The 2pπ level of FO¹⁶⁺ at R = 0.4 bohr

An electron in ℝ³ has H = −½Δ − 9/r_A − 8/r_B in atomic units, with A and B fixed 0.4 apart. In ξ = (r_A+r_B)/0.4 and η = (r_B−r_A)/0.4, 2pπ has axial angular momentum m = 1, no node in ξ and no node in η. We enclose the 2pπ eigenvalue E.

Bounds are rounded outwards (lower ones down, upper ones up). Gaps and percentages come from the printed numbers, unless stated otherwise.

At R = 0 the level is the 2p state of charge 17, at −289/8. At large R, 2pπ becomes A's n = 2 parabolic state with n₁ = 0, n₂ = 0, at −81/8.

With E = −(25/2)p², 2r_Ar_B(H−E) splits into
X = −∂(ξ²−1)∂ + 1/(ξ²−1) + p²(ξ²−1) − 6.8ξ on ξ > 1 and Y = −∂(1−η²)∂ + 1/(1−η²) + p²(1−η²) − 0.4η on |η| < 1.
Let α be X's lowest eigenvalue, and β Y's lowest. Both grow with p, and they cancel at the p of 2pπ. So any p and λ with α ≥ λ ≥ −β prove E ≥ −(25/2)p², and the reverse inequalities prove the reverse.

For a lower bound take p = 1.47 and λ = −3.68, and put ν = 6.8/2p = 340/147 and x = 2.94(ξ−1). Expand in Laguerre functions, f = √x e^(−x/2) Σ cₖLₖ⁽¹⁾(x), whose squared norms go as the binomials C(k+1,1). X is the diagonal 5.88(k+1) − ν(ν−1) − 6.8, plus D†D with D = x d/dx + x/2 − 193/147, minus 1.47/(x+5.88). D†D is a sum of squares that link neighbouring k. The last term is −1/4 plus more squares, since f²x/(x+5.88) is the minimum of (f−d)² + xd²/5.88 over a second series d with coefficients dₖ. Dropping the squares that reach k ≥ 2 can only lower X + 3.68. It leaves a diagonal tail ≥ 11.2 and this form, exact in the proof and rounded here:
−0.5267c₀² + 10.71c₁² + (0.8129c₀ + 2c₁)² + 0.25(c₀ − d₀)² + 0.5(c₁ − d₁)² + 0.08503(d₀ − d₁)².
Gaussian elimination, here and below on the exact form, gives the pivots 0.335 (d₀), 0.198 (c₀), 0.543 (d₁), 1.83 (c₁). Each negative one counts an eigenvalue under λ, and with no negative pivot, α ≥ −3.68.

On series Σ (2l+1)uₗPₗ⁽¹⁾(η) of associated Legendre functions, Y − 3.68 has the form Σ C(l+1,2)[(2l+1)(l²+l−4.08)uₗ² + 0.4(l+2)(uₗ−uₗ₊₁)² + 2.1609(l+2)(l+3)(uₗ−uₗ₊₂)²/(2l+3)]. Dropping the squares that reach l ≥ 5 leaves a tail ≥ 25.92 and this symmetric 4×4 band matrix:
l | diagonal | to l+1 | to l+2 | pivot
1 | 0.1462 | −1.2 | −5.186 | 0.146
2 | 53.32 | −4.8 | −18.52 | 43.5
3 | 354.6 | −12 | – | 119
4 | 1463 | – | – | 1447
With no negative pivot, β ≥ 3.68 and E ≥ −(25/2)(1.47)² ≥ −27.02.

For an upper bound keep every square, but set the coefficients with k ≥ 2 or l ≥ 5 to zero, which can only raise α and β. At p = 1.46, λ = −3.7 and ν = 170/73, X + 3.7 gives
−0.6044c₀² + 10.47c₁² + (0.8288c₀ + 2c₁)² + 2(−0.1712c₁)² + 0.25(c₀ − d₀)² + 0.5(c₁ − d₁)² + 0.08562(d₀ − d₁)² + 0.2568d₁²,
which is about −0.99 at (d₀, c₀, d₁, c₁) = (5, 7, 0, −1), so α < −3.7. Y − 3.7 gives Σ C(l+1,2)[(2l+1)(l²+l−4.1)uₗ² + 0.4(l+2)(uₗ−uₗ₊₁)² + 2.1316(l+2)(l+3)(uₗ−uₗ₊₂)²/(2l+3)], which is about −0.48 at (u₁, u₂, u₃, u₄) = (27, 1, 0, 0). So β < 3.7 and E < −26.64.

Keeping N Laguerre and L Legendre terms, and tuning p, gives these bounds on E. The spreads are the distances between the two bounds on α, and on β, at the true p.
N | L | α spread | β spread | lower | upper | gap/(−E) | time
0 | 0 | – | – | −40.1 | none | – | 7 ms
2 | 2 | 0.0008 | 2 | −36.2 | −26.7 | 35% | 9 ms
2 | 4 | 0.0008 | 0.003 | −26.881 | −26.867 | 0.052% | 8 ms
3 | 6 | 2×10⁻⁵ | 8×10⁻⁷ | −26.868916 | −26.868843 | 0.00027% | 8 ms
4 | 6 | 1×10⁻⁶ | 8×10⁻⁷ | −26.8688728 | −26.8688661 | 2.5×10⁻⁵% | 8 ms
5 | 8 | 9×10⁻⁸ | 7×10⁻¹¹ | −26.86886777 | −26.86886745 | 1.2×10⁻⁶% | 9 ms
The first row, with no squares, solves 4p + 3.4/p − 11.56/p² = 5.45. With long cuts but one whole group of squares omitted, the bound is −36.2 without p²(1−η²) (35% too low), −28.5 without D†D (6.1% too low), −28.3 without 0.4(1−η) (5.3% too low) and −27.12 without the differences of the dₖ (0.93% too low).

Uncertified, the eigenfunctions of X and Y for 2pπ have ⟨ξ⟩ = 1.840, ⟨ξ²⟩ = 3.713, ⟨η⟩ = 0.050 and ⟨η²⟩ = 0.223. So ⟨1/r_A⟩ = 5(1.840 + 0.050)/(3.713 − 0.223) = 2.71, ⟨1/r_B⟩ = 5(1.840 − 0.050)/(3.713 − 0.223) = 2.56. Their unrounded values give ⟨−½Δ⟩ = 18.0 and, by the virial theorem, dE/dR = 22.

Stretching FO¹⁶⁺ in 2pπ, cuts that reach a gap of 0.01% before rounding give:
R | p | N | L | E
0.2 | 0.80 | 3 | 4 | [−31.987, −31.983]
0.4 | 1.5 | 3 | 5 | [−26.869, −26.868]
0.6 | 2.0 | 2 | 5 | [−23.093, −23.092]
1 | 3.0 | 3 | 7 | [−18.374, −18.373]
1.5 | 4.2 | 3 | 8 | [−15.465, −15.464]
3 | 7.6 | 3 | 11 | [−12.780, −12.778]